Glauber dynamics of the three-state Potts model on the diamond lattice

Every site of the diamond lattice (each site has 4 neighbours) has a colour a, b or c. A configuration's weight has a factor 1/2 per bond with equal colours and 2 per a. At rate 1 each site is redrawn given the rest. Bound the generator's least nonzero decay rate Δ, for all large periodic systems whose sides are multiples of 6 cells.

All bounds and ranges are rounded outwards (lower limits down, upper ones up). The percentage width comes from the printed bounds.

Dobrushin's bound. A one-site difference between two coupled copies heals at rate 1. It spreads to a neighbour no faster than its influence, the total variation by which it changes that neighbour's law. So Δ ≥ 1 − Σ influence. Throughout, outside neighbours are treated as independent, even if shared or adjacent, which only adds cases. A site's law, as one neighbour (the partner) changes, with one row for each value of its odds, up to symmetry:
other neighbours | odds a:b:c without the partner | odds if the partner is a, b, c | influence
aab | 1:1:2 | 1:2:4, 2:1:4, 1:1:1 | 5/21
aaa | 1:4:4 | 1:8:8, 1:2:4, 1:4:2 | 2/7
bbc | 8:1:2 | 4:1:2, 16:1:4, 8:1:1 | 8/35
bbb | 16:1:8 | 8:1:8, 32:1:16, 16:1:4 | 104/357
Here 1 − (4·104/357) is about −0.17, so it fails.

Pairs. Minus the generator is a sum H of projectors hₓ = 1 − (conditional average over site x), which commute unless adjacent, so H² ≥ H + Σ{h,h′} over bonds. Also {h,h′} ≥ −c(h + h′), with c the two sites' maximal correlation given the rest. The largest distinct values:
their odds without each other | joint weights | c²
1:4:4, 1:4:4 | [[1,8,8], [8,16,32], [8,32,16]] | 4/49
1:4:4, 1:1:2 | [[1,2,4], [8,4,16], [8,8,8]] | 0.06207
4:1:4, 16:1:8 | [[64,8,64], [32,1,16], [128,8,32]] | 0.08170
2:1:1, 16:1:8 | [[32,4,32], [32,1,16], [32,2,8]] | 0.06314
16:1:8, 16:1:8 | [[256,32,256], [32,1,16], [256,16,64]] | 0.08215
16:1:8, 8:1:2 | [[128,32,64], [16,1,4], [128,16,16]] | 0.06088
So c ≤ 0.2867. Then 1 − (4·0.2867) is about −0.15, so it fails.

The coefficient of h may depend on the other sites, which h leaves alone. An exact check shows {h,h′} + ah + a′h′ ≥ 0 with these a, listed by the site's odds without its partner, for partner a, b, c:
1:4:4 → 0.2482, 0.2928, 0.2928; 4:1:4 → 0.2712, 0.2445, 0.3159; 2:1:1 → 0.2467, 0.2315, 0.2315; 4:4:1 → 0.2712, 0.3159, 0.2445; 16:1:8 → 0.2593, 0.2482, 0.3607; 8:1:2 → 0.2138, 0.2107, 0.2482; 8:2:1 → 0.2138, 0.2482, 0.2107; 16:8:1 → 0.2593, 0.3607, 0.2482; 1:1:2 → 0.2333, 0.2251, 0.2497; 1:2:1 → 0.2333, 0.2497, 0.2251
Over its bonds, a site's a add up, for example, to 0.2928 + 3·0.2333 = 0.9927 amid aaab; 0.2928 + 3·0.2333 = 0.9927 amid aaac; 2·0.2712 + 2·0.2251 = 0.9926 amid aabb; 2·0.2467 + 0.2497 + 0.2497 = 0.9928 amid aabc; 2·0.2712 + 2·0.2251 = 0.9926 amid aacc; 0.3159 + 2·0.2315 + 0.2138 = 0.9927 amid abbc; 2·0.2315 + 0.3159 + 0.2138 = 0.9927 amid abcc. The largest possible sum is 0.9928, so Δ ≥ 0.0072.

Clusters. A semidefinite program shares the products in H² among the bonds and the connected sets of k sites, so that each set's Σb{h,h′} + Σah is ≥ 0 for every boundary. Then Δ ≥ 1 − Σa, summed over the sets that contain a site.
k | shapes | boundary cases | Δ ≥ (each a constant) | Δ ≥ (each a depends on the neighbours) | unknowns in the latter | seconds
2 | 1 | 55 | fails (≈ −0.15) | 0.00751 | 30 | 0.08
3 | 1 | 385 | fails (≈ −0.088) | 0.0714 | 98 | 5
Without the positive products of non-neighbours, k = 3 gives 0.0565.

Upper bound. Δ ≤ ⟨H²⟩/⟨H⟩ for any test function. Take Σεₓuₓ, with u = 1, 0, 0 on a, b, c and ε alternating in sign. With dₓ = hₓuₓ, the ratio is 1 + 2Σ_bonds Re(ε*ε′)⟨dd′⟩/Σ_sites |ε|²⟨d²⟩. Each average lies between its extremes over all boundary conditions of a surrounding patch:
patch | ⟨d²⟩ | ⟨dd′⟩ | Δ ≤
8 sites (0.07 s) | 0.133 to 0.219 | 0.023 to 0.0473 | 0.580
Per cell, the last is 1 + (−8·0.023)/(2·0.219). So 0.0714 ≤ Δ ≤ 0.580, a width of 88% of the upper bound.